The scattering parameter of the finite-range potential r³(1 − r⁴) in two dimensions, |m| = 1, bounded by its Born series

In the continuum in two dimensions, H = −∇² + g v(r) (ħ = 1, mass ½), with v(r) = r³(1 − r⁴) for r < 1 and v = 0 beyond. At zero energy and |m| = 1 the radial function R approaches r − a/r. How tightly do N Born terms confine a at g = −22 and g = 150, and what changes with |m| = 2?

Bounds are rounded outwards (lower ones down, upper ones up), as is the limit on the eigenvalues x, but coefficients in formulas go to the nearest. Percentages, except shares of μ, come from the printed numbers.

Expand R/r = Σ(−g)ⁿfₙ from the free solution f₀ = 1. Later orders are bounded and solve −fₙ₊₁″ − 3fₙ₊₁′/r = v fₙ with fₙ₊₁′(1) = −2fₙ₊₁(1). Then a = m₀g − m₁g² + m₂g³ − …, with mₙ = fₙ₊₁(1).

v f₀ = r³ − r⁷
f₁ = 2/45 − r⁵/35 + r⁹/99
m₀ = 2/77 ≈ 0.02597403
v f₁ = 2r³/45 − 2r⁷/45 − r⁸/35 + 134r¹²/3465 − r¹⁶/99
f₂ = 1798/1091475 − 2r⁵/1575 + 2r⁹/4455 + r¹⁰/4200 − 67r¹⁴/388080 + r¹⁸/35640
m₁ = 17/18480 ≈ 0.0009199134
m₂ ≈ 0.00003311923, m₃ ≈ 1.194206×10⁻⁶, m₄ ≈ 4.306731×10⁻⁸, m₅ ≈ 1.553187×10⁻⁹, m₆ ≈ 5.601454×10⁻¹¹

These are moments of a positive measure μ on the eigenvalues x of the Birman–Schwinger kernel K = √v (−∇²)⁻¹ √v, and a = ∫ g dμ/(1 + gx). Here Tr K = 2/45 ≈ 0.044444 and Tr K² = 32/24255 ≈ 0.0013193, which exceeds each x², so 0 < x < 1/27. For g > −27, Jensen's inequality for dμ shows that (2g/77)/(1 + 17g/480) is below a for repulsion and above it for attraction. For x dμ it gives a ≤ 2g/77 − (17g²/18480)/(1 + 0.0360025g). For (1 − 27x)dμ, whose mean is (m₁ − 27m₂)/(m₀ − 27m₁) ≈ 0.0226110, it gives a ≥ 0.00291747g/(1 + 0.0226110g) + 0.0230566g/(1 + g/27). With m₀m₂ − m₁² ≈ 1.3999×10⁻⁸, m₀m₃ − m₁m₂ ≈ 5.5151×10⁻¹⁰ and m₁m₃ − m₂² ≈ 1.6828×10⁻¹², the two-point Gauss rule sharpens the first formula to (2g/77 + 0.000103377g²)/(1 + 0.0393967g + 0.000120208g²). Decimals are shown rounded, while these formulas, the Born sums and the bounds use unrounded ones. The tables use such rules for N moments, fixing nodes at the ends of the range as needed (Radau, Lobatto), and gaps are relative to a as found by direct integration.

At g = −22 the sector has no bound state, since 22 < 27:
N | Born sum | lower | upper | gap
1 | −0.5714 | −3.09 | −0.57 | 93%
2 | −1.017 | −2.98 | −2.58 | 15%
3 | −1.369 | −2.87 | −2.712 | 5.8%
4 | −1.649 | −2.758 | −2.72333 | 1.3%
5 | −1.871 | −2.72394 | −2.7234494 | 0.018%
6 | −2.047 | −2.723465 | −2.723452340 | 0.00046%
Direct integration (uncertified) gives −2.723452359, so the four-term sum misses by 39% and the Gauss rule by 0.0045%.

At g = 150 the series diverges, its radius being below m₀/m₁ ≈ 28.24:
N | Born sum | lower | upper | gap
1 | 3.896 | 0.594 | 3.90 | 510%
2 | −16.80 | 0.617 | 0.739 | 19%
3 | 94.98 | 0.627 | 0.663 | 5.6%
4 | −509.6 | 0.64717 | 0.659 | 1.8%
5 | 2761 | 0.64727 | 0.647802 | 0.082%
6 | −14930 | 0.6477147 | 0.647787 | 0.011%
7 | 80780 | 0.6477152 | 0.64771782 | 0.00040%
Direct integration (uncertified) gives 0.64771759, so the upper bound has 95% of the slack at N = 4. The hard sphere's a ≤ 1 beats the upper bound up to N = 1.

With |m| = 2, R approaches r² − a/r², R/r² = Σ(−g)ⁿfₙ, f₀ = 1 and −fₙ₊₁″ − 5fₙ₊₁′/r = v fₙ with fₙ₊₁′(1) = −4fₙ₊₁(1):
v f₀ = r³ − r⁷
f₁ = 1/45 − r⁵/45 + r⁹/117
m₀ = 1/117 ≈ 0.008547009
v f₁ = r³/45 − r⁷/45 − r⁸/45 + 2r¹²/65 − r¹⁶/117
f₂ = 68/184275 − r⁵/2025 + r⁹/5265 + r¹⁰/6300 − r¹⁴/8190 + r¹⁸/46332
m₁ = 10/81081 ≈ 0.0001233335
m₂ = 31285/16762604859, m₃ ≈ 2.845563×10⁻⁸
Now Tr K = 1/45 ≈ 0.022222 and Tr K² = 1/4095 ≈ 0.00024420, so 0 < x < 1/63. For g > −63, (589g/404448)/(1 + 10715g/1447173) + 0.00709070g/(1 + g/63) ≤ a ≤ g/117 − (10g²/81081)/(1 + 6257g/413478). At g = −22 that is −0.27798 ≤ a ≤ −0.27751, around the integrated −0.2776382, a gap of 0.17% instead of 5.8%. The Gauss rule (g/117 + 0.0000269932g²)/(1 + 0.0175882g + 0.0000354346g²) gives a ≤ −0.2776370. Numerically, the largest x is 1/65.48 instead of 1/27.73, and its share of μ 93% instead of 98%.